Bottom of the lowest band, from local energies, in a monoclinic lattice with space group P2

A particle in the infinite continuum has H = −∇² + V, where

V = −0.4 C₁ + 0.6 C₂ − 0.6 C₃ − 0.8 C₄
C₁ = cos x
C₂ = sin y
C₃ = cos z
C₄ = cos x cos y

The coordinates are the phases bᵢ·r of the cell's reciprocal basis, so ∇² = ∂x² + 0.5∂x∂z + 1.25∂y² + 1.5∂z², with energies in units of ħ²b₁²/2m. Reciprocal vectors G = (h, j, l) have integer entries, and |G|² = h² + 0.5hl + 1.25j² + 1.5l². Bound the least energy E₀, which is measured from V's mean.

Bounds and percentage ranges are rounded outwards (lower limits down, upper ones up). Percentages come from the printed numbers.

Term by term V ≥ −(0.4×1 + 0.6×1 + 0.6×1 + 0.8×1) = −2.4, and subdividing the cell proves V ≥ v = −2.01. To improve on E₀ ≥ −2.01, write H = (∇ + ∇S)†·(∇ + ∇S) + ε, with S real and periodic. Here ε = V + ∇²S − |∇S|² is the local energy of exp(−S). The first term is nonnegative and annihilates exp(−S), so min ε ≤ E₀ ≤ max ε (Barta).

Build S from C₁, C₂, C₃ and C₄. Each symmetrized wave C below has −∇²C = tC, so its coefficient in ∇Cᵢ·∇Cⱼ is that in CᵢCⱼ times (tᵢ + tⱼ − t)/2.

wave | t | size at most
C₁ | 1 | 1
C₂ | 1.25 | 1
C₃ | 1.5 | 1
C₄ | 2.25 | 1
C₅ = cos y | 1.25 | 1
C₆ = cos(x − z) | 2 | 1
C₇ = cos x sin y | 2.25 | 1
C₈ = sin y cos z | 2.75 | 1
C₉ = cos(x + z) | 3 | 1
C₁₀ = cos(x − z) cos y | 3.25 | 1
C₁₁ = cos 2x | 4 | 1
C₁₂ = cos(x + z) cos y | 4.25 | 1
C₁₃ = cos 2y | 5 | 1
C₁₄ = cos 2x cos y | 5.25 | 1
C₁₅ = cos x sin 2y | 6 | 1
C₁₆ = cos 2z | 6 | 1
C₁₇ = cos 2x cos 2y | 9 | 1

C₁² = 1/2 + (1/2) C₁₁, so |∇C₁|² = 1/2 − (1/2) C₁₁
C₁C₂ = C₇, so ∇C₁·∇C₂ = 0
C₁C₃ = (1/2) C₆ + (1/2) C₉, so ∇C₁·∇C₃ = (1/8) C₆ − (1/8) C₉
C₁C₄ = (1/2) C₅ + (1/2) C₁₄, so ∇C₁·∇C₄ = (1/2) C₅ − (1/2) C₁₄
C₂² = 1/2 − (1/2) C₁₃, so |∇C₂|² = 5/8 + (5/8) C₁₃
C₂C₃ = C₈, so ∇C₂·∇C₃ = 0
C₂C₄ = (1/2) C₁₅, so ∇C₂·∇C₄ = −(5/8) C₁₅
C₃² = 1/2 + (1/2) C₁₆, so |∇C₃|² = 3/4 − (3/4) C₁₆
C₃C₄ = (1/2) C₁₀ + (1/2) C₁₂, so ∇C₃·∇C₄ = (1/8) C₁₀ − (1/8) C₁₂
C₄² = 1/4 + (1/4) C₁₁ + (1/4) C₁₃ + (1/4) C₁₇, so |∇C₄|² = 9/16 + (1/16) C₁₁ − (1/16) C₁₃ − (9/16) C₁₇

For S = s₁C₁ + s₂C₂ + s₃C₃ + s₄C₄, ε has mean −0.5 s₁² − 0.625 s₂² − 0.75 s₃² − 0.5625 s₄², and its terms include C₁ times −0.4 − s₁, C₂ times 0.6 − 1.25 s₂, C₃ times −0.6 − 1.5 s₃ and C₄ times −0.8 − 2.25 s₄.

The coefficients −0.4, 0.48, −0.4 and −16/45 would make ∇²S cancel V. Tuned for a term-by-term estimate, S = −0.12 C₁ + 0.32 C₂ − 0.4 C₃ − 0.35 C₄ gives
ε = −0.26010625 − 0.28 C₁ + 0.2 C₂ − 0.0125 C₄ − 0.042 C₅ − 0.012 C₆ + 0.012 C₉ − 0.035 C₁₀ − 0.00045625 C₁₁ + 0.035 C₁₂ − 0.05634375 C₁₃ + 0.042 C₁₄ − 0.14 C₁₅ + 0.12 C₁₆ + 0.06890625 C₁₇.
The waves add up to at most 1.0563 in size, so E₀ ≥ −1.317.

Tuned for the true minimum, S = −0.21 C₁ + 0.3 C₂ − 0.29 C₃ − 0.29 C₄ gives
ε = −0.18868125 − 0.19 C₁ + 0.225 C₂ − 0.165 C₃ − 0.1475 C₄ − 0.0609 C₅ − 0.015225 C₆ + 0.015225 C₉ − 0.021025 C₁₀ + 0.01679375 C₁₁ + 0.021025 C₁₂ − 0.05099375 C₁₃ + 0.0609 C₁₄ − 0.10875 C₁₅ + 0.063075 C₁₆ + 0.04730625 C₁₇.
At (0, 3π/2, 0), ε ≈ −0.685, and subdivision proves −0.715 ≤ ε ≤ 0.63 everywhere.

Since min ε is concave in S, it can be maximized numerically, and then proved by subdivision. The listed waves join S in order of their terms' sizes in the last ε above. The shortfall is measured from the upper end of −0.3937 ≤ E₀ ≤ −0.3936, which Ritz's method and a Schur complement give in 509 fully symmetric functions (the ground state is positive, so it has that symmetry).

waves in S | rounded coefficients of C₁, C₂, C₃, C₄ | E₀ ≥ | relative shortfall | time
C₁, C₂, C₃ and C₄ | −0.21, 0.30, −0.29, −0.29 | −0.715 | 82% | 76 ms
+ C₁₅, C₁₆ | −0.17, 0.35, −0.35, −0.33 | −0.658 | 67% | 76 ms
+ C₅, C₁₃, C₁₄ | −0.33, 0.38, −0.36, −0.29 | −0.531 | 35% | 0.1 s
+ C₆, C₇, C₈, C₉, C₁₀, C₁₁, C₁₂, C₁₇ | −0.34, 0.37, −0.36, −0.31 | −0.468 | 19% | 0.3 s
+ 17 more from the previous row's ε | −0.35, 0.39, −0.38, −0.34 | −0.433 | 10% | 1.2 s

The dual of the first row minimizes the energy over densities subject only to the uncertainty relation ⟨−∇²⟩ ≥ (1/4) ⟨C₁⟩²/⟨1/2 − (1/2) C₁₁⟩ and those for other mixtures of C₁, C₂, C₃ and C₄. These means are uncertified:

mean of | relaxed density | ground state
C₁ | 0.63 | 0.40
C₂ | −0.41 | −0.38
C₃ | 0.52 | 0.36
C₄ | 0.33 | 0.18
−∇² | 0.36 | 0.35

Second-order perturbation theory gives −0.4²×(1/2)/1 − 0.6²×(1/2)/1.25 − 0.6²×(1/2)/1.5 − 0.8²×(1/4)/2.25 ≈ −0.4151, which is provably too low, by 5.4% to 5.5% of |E₀|.